Closed walks for free fermions on an infinite decorated chain of four sites per cell

Each site has one fermion mode, and the number of particles is free. H is the sum of h over all shifts of the site numbers by multiples of 4. Enclose the ground-state energy per cell, e₀, for
  (a) h = (−c₁†c₃ − c₂†c₄ − c₂†c₆ − c₃†c₄ − c₃†c₆ − c₄†c₅ − c₄†c₇ + h.c.)
  (b) h = (−2c₁†c₃ − c₂†c₄ + c₂†c₆ + c₃†c₄ − 2c₃†c₆ + c₄†c₅ − 2c₄†c₇ + h.c.)
  (c) h = (−c₁†c₃ − c₂†c₄ + c₂†c₆ + c₃†c₄ + c₃†c₆ − c₄†c₅ − c₄†c₇ + h.c.) + c₁†c₁ + 2c₂†c₂ + c₄†c₄

Bounds, including intermediate ones, are rounded outwards (lower ones down, upper ones up). Percentages come from the rounded numbers as printed.

(a) Let T be the one-particle matrix, with traces per cell. Filling its negative levels gives e₀ = (tr T − S)/2, with S = tr |T|. S is bounded through the traces of powers of T, which are sums over closed walks. Here tr T = 0. Applied to each site's unit vector, T, T² and T³ give the nonzero amplitudes (with × marking repeats)
  site 1: {−1 ×2}, {1 ×6, 2}, {−5 ×2, −4, −2, −1 ×12}
  site 2: {−1 ×4}, {1 ×8, 2 ×2, 4}, {−8 ×4, −4, −3 ×2, −2 ×2, −1 ×14}
  site 3 (and 4, in another order): {−1 ×4}, {1 ×8, 2, 4}, {−8 ×2, −7, −5, −3 ×3, −2 ×2, −1 ×11}
Their squared norms add up to tr T² = 2 + 4 + 2·4 = 14, tr T⁴ = 10 + 32 + 2·28 = 98 and tr T⁶ = 82 + 312 + 2·248 = 890. By Hölder's inequality, √((tr T²)³/tr T⁴) ≤ S ≤ √(n tr T²) for n sites. That is √(14³/98) ≤ S ≤ √(4·14), or 5.2915 ≤ S ≤ 7.4834.

By the rows' sums of absolute values, every level has a size x between 0 and 4. Sum over the levels a polynomial that is nonnegative there, and whose only odd power is x:
  (2x − 3)²(4 − x)(x + 7) = −4x⁴ + 139x² − 363x + 252, so S ≤ (−4·98 + 139·14 + 252·4)/363 = 854/121 ≤ 7.0579
  (2x² − 9x + 8)²(4x² + 36x + 97) = 16x⁶ − 456x⁴ + 6033x² − 11664x + 6208, so S ≤ (16·890 − 456·98 + 6033·14 + 6208·4)/11664 ≤ 6.7598
  x(2x − 5)²(4 − x)(36x² + 324x + 845) = −144x⁶ + 4504x⁴ − 56325x² + 84500x, so S ≥ (144·890 − 4504·98 + 56325·14)/84500 ≥ 5.6250
Finally, e₀ = −S/2.

Hence −3.3799 ≤ e₀ ≤ −2.8125, a gap of 20% of the upper bound's depth below the spectrum's mean (at 0). A grid of wavevectors gives −3.234 (uncertified).

(b) Here tr T = 0. Applied to each site's unit vector, T, T² and T³ give the nonzero amplitudes
  site 1: {−2, 1}, {−2 ×2, −1, 1, 4 ×2, 5}, {−28, −4 ×2, −2 ×4, −1, 2, 3, 4 ×4, 8, 11}
  site 2: {−2, −1, 1 ×2}, {−3 ×2, −2, −1 ×2, 1 ×2, 2, 4 ×2, 7}, {−33, −15, −4 ×3, −2, −1 ×3, 1 ×3, 2 ×2, 3, 4 ×4, 6 ×2, 15 ×2}
  site 3: {−2 ×3, 1}, {−3, −2 ×5, 1, 2 ×2, 13}, {−33, −32, −28, −4 ×2, −2 ×2, −1, 2 ×3, 4 ×6, 6, 8, 21}
  site 4: {−2, −1, 1 ×2}, {−3, −2 ×4, −1, 2, 4 ×2, 7}, {−32, −15, −4 ×3, −2 ×3, −1, 1 ×3, 2 ×2, 4 ×2, 6, 8, 11, 21}
So tr T² = 5 + 7 + 13 + 7 = 32, tr T⁴ = 67 + 111 + 207 + 111 = 496 and tr T⁶ = 1095 + 1975 + 3587 + 2015 = 8672. By Hölder's inequality, √(32³/496) ≤ S ≤ √(4·32), or 8.1280 ≤ S ≤ 11.3138.

Now x ≤ 7:
  (2x − 5)²(7 − x)(x + 12) = −4x⁴ + 411x² − 1805x + 2100, so S ≤ (−4·496 + 411·32 + 2100·4)/1805 ≤ 10.8410
  (x² − 6x + 7)²(x² + 12x + 43) = x⁶ − 51x⁴ + 1191x² − 3024x + 2107, so S ≤ (8672 − 51·496 + 1191·32 + 2107·4)/3024 = 277/28 ≤ 9.8929
Finally, e₀ = −S/2.

Hence −4.9465 ≤ e₀ ≤ −4.0640, a gap of 22% of the upper bound's depth below the spectrum's mean (at 0). A grid of wavevectors gives −4.729.

(c) Here tr T = 4. Applied to each site's unit vector, T, T² and T³ give the nonzero amplitudes
  site 1: {−1 ×2, 1}, {−1 ×4, 1, 3}, {−6, −4, −2, −1 ×3, 1 ×7, 3, 4}
  site 2: {−1, 1 ×3, 2}, {−3, −1 ×3, 1 ×5, 2, 4 ×2, 8}, {−13, −4, −2 ×3, −1 ×3, 1 ×6, 2, 3 ×2, 7 ×2, 10, 18 ×2, 29}
  site 3: {−1 ×2, 1 ×2}, {−1 ×4, 1 ×3, 2, 4}, {−6, −4 ×2, −1 ×2, 1 ×8, 2, 3 ×2, 7, 10}
  site 4: {−1 ×3, 1 ×2}, {−3, −1 ×7, 1, 5}, {−13, −6 ×2, −4 ×2, −2 ×2, −1 ×6, 1 ×5, 7, 10}
So tr T² = 3 + 8 + 4 + 5 = 20, tr T⁴ = 14 + 117 + 27 + 42 = 200 and tr T⁶ = 91 + 1915 + 249 + 441 = 2696. By Hölder's inequality, √(20³/200) ≤ S ≤ √(4·20), or 6.3245 ≤ S ≤ 8.9443.

Now x ≤ 6:
  (x − 2)²(6 − x)(x + 10) = −x⁴ + 72x² − 256x + 240, so S ≤ (−200 + 72·20 + 240·4)/256 = 275/32 ≤ 8.5938
  (x² − 5x + 5)²(x² + 10x + 30) = x⁶ − 35x⁴ + 575x² − 1250x + 750, so S ≤ (2696 − 35·200 + 575·20 + 750·4)/1250 = 8.1568
  x(x − 3)²(6 − x)(2x² + 24x + 81) = −2x⁶ + 117x⁴ − 2349x² + 4374x, so S ≥ (2·2696 − 117·200 + 2349·20)/4374 ≥ 6.6236
Finally, e₀ = (4 − S)/2.

Hence −2.0784 ≤ e₀ ≤ −1.3118, a gap of 23% of the upper bound's depth below the spectrum's mean (at 2). A grid of wavevectors gives −1.884.